Free energy of the three-state Potts antiferromagnet on a two-dimensional net with coordination 2, 5 and 6

The infinite net has sites A, B, C and D in each cell (x,y). The bonds are A–A(0,1), A–B(−1,0), A–D, A–D(0,−1), B–B(0,1), B–C, B–D, C–D, D–D(0,1) and their translates, where a bare letter means cell 0. Each site has one of the colours a, b, c, and δᵢⱼ is 1 for equal colours and 0 otherwise. The Boltzmann weight has a factor (1/3)^δᵢⱼ for each bond. Z sums these weights on a box of N sites with free boundaries. Bound p = lim (ln Z)/N, which is −βf per site.

Bounds are rounded outwards (lower ones down, upper ones up). Gaps and percentages come from the printed numbers.

Label sublattices by y mod 2, and give the states a, b, c independent probabilities (2/19, 6/19, 11/19) on A₀ and D₀; (11/19, 6/19, 2/19) on A₁; (11/16, 1/4, 1/16) on B₀; (1/19, 5/19, 13/19) on B₁; (2/7, 8/21, 1/3) on C₀; (1/3, 8/21, 2/7) on C₁; (10/17, 5/17, 2/17) on D₁. By Gibbs–Bogoliubov, p is at least any state's entropy plus its mean log weight, here 0.92538 + 0.57189 ln(1/3), so p ≥ 0.2970.

Order the sites by y, then x, then letter, and write the weight as a product of one factor W per site, which depends on that site and on a few earlier ones, its shield. Summing over the last site turns its W into a number R(shield), and so on backwards, so each site multiplies Z by between min R and max R. Moving a positive factor from some sites in one W to their translates in another leaves p unchanged, and can make R more even. Each site is numbered 0, and its shield 1, 2, … is the first k of its list, but always includes those before the semicolon, with which it interacts.
A: B(−1,0), D(0,−1), A(0,−1); B(0,−1), D(1,−1), D(−1,0), A(1,−1), A(−1,0)
B: B(0,−1); A, D(1,−1), D(0,−1), A(1,−1), B(−1,0), B(1,−1), D(−1,0)
C: B; A, D(0,−1), B(−1,0), D(−1,0), D(1,−1), A(−1,0), A(1,−1)
D: C, B, A, D(0,−1); B(−1,0), D(−1,0), D(1,−1), A(−1,0)
Shield states are listed up to permuting the colours.

With nothing moved, only the sites that interact with site 0 matter.
A: W = (1/3)^(δ₀₁ + δ₀₂ + δ₀₃), so R(aaa) = 1/27 + 2 = 55/27, R(aab) = R(aba) = R(abb) = 1/9 + 1/3 + 1 = 13/9, R(abc) = 3×1/3 = 1.
B: W = (1/3)^δ₀₁, and R = 1/3 + 2 = 7/3 always.
C: W = (1/3)^δ₀₁, and R = 1/3 + 2 = 7/3 always.
D: W = (1/3)^(δ₀₁ + δ₀₂ + δ₀₃ + δ₀₄), so R(aaaa) = 1/81 + 2 = 163/81, R(aaab) = R(aaba) = R(abaa) = R(abbb) = 1/27 + 1/3 + 1 = 37/27, R(aabb) = R(abab) = R(abba) = 2×1/9 + 1 = 11/9, and otherwise R = 7/9.
Hence 1 × 7/3 × 7/3 × 7/9 ≤ e^(4p) ≤ 55/27 × 7/3 × 7/3 × 163/81, and 0.360 ≤ p ≤ 0.777.

At k = 1, move factors from 2,3 of A to 0,3 of D; 3,4 of D to 0,2 of A and 1,2 of D to 0,1 of C.
A: W = (1/3)^(δ₀₁ + δ₀₂ + δ₀₃) · (3/4)^δ₂₃ · (5/4)^δ₀₂, so R(aaa) = 5/144 + 2×3/4 = 221/144, R(aab) = 5/36 + 1/3 + 1 = 53/36, R(aba) = 1/9 + 5/12 + 1 = 55/36, R(abb) = 1/4 + 5/48 + 3/4 = 53/48, R(abc) = 2×1/3 + 5/12 = 13/12.
B: W = (1/3)^δ₀₁, and R = 1/3 + 2 = 7/3 always.
C: W = (1/3)^δ₀₁ · (4/3)^δ₀₁, and R = 4/9 + 2 = 22/9 always.
D: W = (1/3)^(δ₀₁ + δ₀₂ + δ₀₃ + δ₀₄) · (4/3)^(δ₀₃ − δ₁₂) · (4/5)^δ₃₄, so R(aaaa) = 98/81, R(aaab) = 28/27, R(aaba) = 10/9, R(aabb) = 34/45, R(aabc) = 2/3, R(abaa) = R(abbb) = 448/405, R(abab) = R(abba) = 4/27 + 1/9 + 1 = 34/27, R(abac) = R(abbc) = 22/27, R(abca) = R(abcb) = 8/9, R(abcc) = 2×4/15 + 16/135 = 88/135.
Hence 13/12 × 7/3 × 22/9 × 88/135 ≤ e^(4p) ≤ 221/144 × 7/3 × 22/9 × 34/27, and 0.348 ≤ p ≤ 0.600.

At k = 3, move factors from 2,3 of A to 0,3 of D; 1,2 of C to 0,2 of B; 3,4 of D to 0,2 of A; 2,3 of D to 0,2 of B; 1,2 of D to 0,1 of C; 1,3 of D to 0,2 of C; 1,4 of D to 0,3 of C and 2,4 of D to 1,3 of C.
A: W = (1/3)^(δ₀₁ + δ₀₂ + δ₀₃) · (3/4)^δ₂₃ · (5/4)^δ₀₂, so R(aaa) = 5/144 + 2×3/4 = 221/144, R(aab) = 5/36 + 1/3 + 1 = 53/36, R(aba) = 1/9 + 5/12 + 1 = 55/36, R(abb) = 1/4 + 5/48 + 3/4 = 53/48, R(abc) = 2×1/3 + 5/12 = 13/12.
B: W = (1/3)^δ₀₁ · (12/13)^δ₀₂ · (9/8)^δ₀₂, so R(aaa) = R(aab) = 9/26 + 2 = 61/26, R(aba) = R(abb) = R(abc) = 1/3 + 27/26 + 1 = 185/78.
C: W = (1/3)^δ₀₁ · (13/12)^δ₁₂ · (8/7)^(δ₀₁ + δ₁₃) · (5/4)^δ₀₂ · (4/3)^δ₀₃, so R(aaa) = 0.786 + 2×1.238 = 3.262, R(aab) = 0.5159 + 1.4444 + 1.0833 ≈ 3.044, R(aba) = 0.580 + 1.429 + 1.143 = 3.152, R(abb) = 0.381 + 1.667 + 1 = 3.048, R(abc) = 0.381 + 1.250 + 1.333 = 2.964.
D: W = (1/3)^(δ₀₁ + δ₀₂ + δ₀₃ + δ₀₄) · (4/3)^(δ₀₃ − δ₁₄) · (4/5)^(δ₁₃ + δ₃₄) · (8/9)^δ₂₃ · (7/8)^(δ₁₂ + δ₂₄), so R(aaaa) = 0.6587, R(aaab) = R(abbb) = 0.8604, R(aaba) = 0.8507, R(aabb) = R(abab) = 0.0778 + 0.1037 + 0.7000 = 0.8815, R(aabc) = R(abcb) = 0.7778, R(abaa) = 0.6637, R(abac) = R(abcc) = 0.1185 + 2×0.2667 = 0.6519, R(abba) = 0.8395, R(abbc) = 0.7243, R(abca) = 0.6667.
Hence, rounding outwards, 13/12 × 61/26 × 2.964 × 0.6518 ≤ e^(4p) ≤ 221/144 × 185/78 × 3.263 × 0.8815, and 0.397 ≤ p ≤ 0.588.

Next, arbitrary moved factors are optimized for each side separately, the lower one by a local search. The upper bound is then the Markov entropy decomposition, which replaces the entropy per site by that of a site given its shield. Gaps are relative to Δ = p − 0.2747, the gain over uniformly random states, which is 0.231 at the midpoint of the best bounds.
k | shield states | p ≥ | p ≤ | gap/Δ | time
1 | 21 | 0.380 | 0.596 | 94% | 0.07 s
2 | 23 | 0.386 | 0.573 | 81% | 0.07 s
3 | 29 | 0.433 | 0.564 | 57% | 0.1 s
4 | 56 | 0.461 | 0.537 | 33% | 0.1 s
5 | 164 | 0.497 | 0.514 | 7.4% | 0.2 s
6 | 488 | 0.5009 | 0.5105 | 4.2% | 0.4 s
7 | 1,460 | 0.5038 | 0.5078 | 1.7% | 2 s
8 | 4,376 | 0.5045 | 0.5071 | 1.1% | 25 s

The Bethe approximation, 0.5332, lies 11% of Δ above the best upper bound. At k = 6, the upper bound is 0.777 with nothing moved, no better with one-site factors, 0.5429 with pairs, 0.5111 with triples and 0.5105 with four-site factors, as with all factors.

The local distribution that attains the k = 8 upper bound has, uncertified, ⟨δᵢⱼ⟩ = 0.164, against 0.254 in the product state. With the weight (1/3)^(δᵢⱼ) changed to w^(δᵢⱼ), w = 10/33 gives p ≤ 0.4731 and w = 11/30 gives p ≤ 0.5434. As p is convex in ln w, with slope (9/4)⟨δᵢⱼ⟩, chords to p ≥ 0.5045 prove 0.146 ≤ ⟨δᵢⱼ⟩ ≤ 0.182, averaged over bonds. For the entropy s = p − (9/4)⟨δᵢⱼ⟩ ln(1/3) that means 0.865 ≤ s ≤ 0.957, out of ln 3 = 1.099.